Gap of a frustration-free condensate with 3 modes

N bosons with annihilators a, b, c have the Hamiltonian H/N, where H = B₁†B₁ + B₂†B₂ + 2B₃†B₃ + B₄†B₄ + B₅†B₅ and
B₁ = a² − ab
B₂ = ab − c²
B₃ = ac − b²
B₄ = ac − bc
B₅ = b² − c²
Bound the least nonzero level Δ as N → ∞.

All bounds are rounded outwards (lower ones down, upper ones up). The percentage width comes from the printed bounds.

H is a sum of positive terms hᵢⱼ, one for each pair of particles. On monomials in the creation operators it acts by differentiation, and is an integer matrix. Two particles: H = [[2,−1,0,0,0,0], [−2,2,0,0,0,−2], [0,0,3,−4,−1,0], [0,0,−2,6,0,−2], [0,0,−1,0,1,0], [0,−1,0,−2,0,4]] on a²,ab,ac,b²,bc,c². So a pair term has norm at most 8.467.

Upper bounds. A condensate φ on which every B vanishes has zero energy. Move one boson to an eigenvector of the weighted sum of ∇B∇Bᵀ/|φ|². That state is an eigenstate of H/N up to an error of order 1/√N, so each nonzero eigenvalue x is at least Δ. For example, by amplitudes a:b:c,
1:1:1 has [[5,−5,0], [−5,15,−10], [0,−10,10]]/3, x(3x² − 30x + 50) = 0, so Δ ≤ (15 − 5√3)/3 ≤ 2.1133.

Lower bounds. H² sums products of pair terms that coincide (≥ 0), share one particle (T) or are disjoint (R ≥ 0). If T + tR ≥ κH for n particles and some fixed t, averaging over the n-subsets of N particles gives T + tR(n − 3)/(N − 3) ≥ κH(N − 2)/(n − 2). For large N the left side is at most H², so Δ ≥ κ/(n − 2). For n = 3, κ is the least generalized eigenvalue away from the zero mode. On the class of connected states on which H acts:
a³,a²b,a²c,ab²,abc,ac²,b³,b²c,bc²,c³: H = [[6,−2,0,0,0,0,0,0,0,0], [−6,6,0,−2,0,−2,0,0,0,0], [0,0,8,−4,−2,0,0,0,0,0], [0,−2,−4,10,0,−2,0,0,−2,0], [0,0,−4,0,6,0,−12,−2,0,−6], [0,−2,0,−2,0,10,0,−4,−2,0], [0,0,0,0,−2,0,18,0,−2,0], [0,0,0,0,−1,−4,0,8,0,−6], [0,0,0,−2,0,−2,−6,0,6,0], [0,0,0,0,−1,0,0,−2,0,12]], T = [[30,−16,0,4,0,2,0,0,0,0], [−48,34,8,−24,0,−16,0,8,6,0], [0,8,46,−36,−20,0,24,4,8,6], [12,−24,−36,64,6,−12,0,8,−16,0], [0,0,−40,12,48,8,−180,−12,16,−60], [6,−16,0,−12,4,70,12,−36,−20,0], [0,0,8,0,−30,4,216,0,−28,12], [0,8,4,8,−6,−36,0,42,4,−54], [0,6,8,−16,8,−20,−84,4,30,0], [0,0,2,0,−10,0,12,−18,0,96]], κ = −1.127
That proves nothing.

Lower bounds on Δ as n grows. Knabe's version uses only the n-particle gap ε and the pair term's norm, and the other columns are κ/(n − 2):
n | largest matrix | gap ε of H ≥ | Knabe (ε − 8.467)/(n − 2) | t = 0 | t = 1 | t = 100 | seconds
3 | 10 | 2.185 | none | fails (≈ −1.1) | fails (≈ −1.1) | fails (≈ −1.1) | 0.01
4 | 15 | 4.621 | none | fails (≈ −0.031) | 0.620 | 2.058 | 0.02
5 | 21 | 7.099 | none | 0.561 | 1.30 | 2.095 | 0.02
7 | 36 | 11.58 | 0.6226 | 1.07 | 1.67 | 2.1053 | 0.03
10 | 66 | 18.03 | 1.19 | 1.31 | 1.84 | 2.1088 | 0.04
15 | 136 | 28.65 | 1.55 | 1.41 | 1.95 | 2.1107 | 0.09
25 | 351 | 49.82 | 1.79 | 1.47 | 2.021 | 2.1118 | 0.7

So 2.1118 ≤ Δ ≤ 2.1133, a width of 0.071% of the upper bound. A worst state (uncertified) at n = 25, t = 100 has mean composition 35:32:33%, against 33:33:33% (100% in all before rounding) for the best condensate above.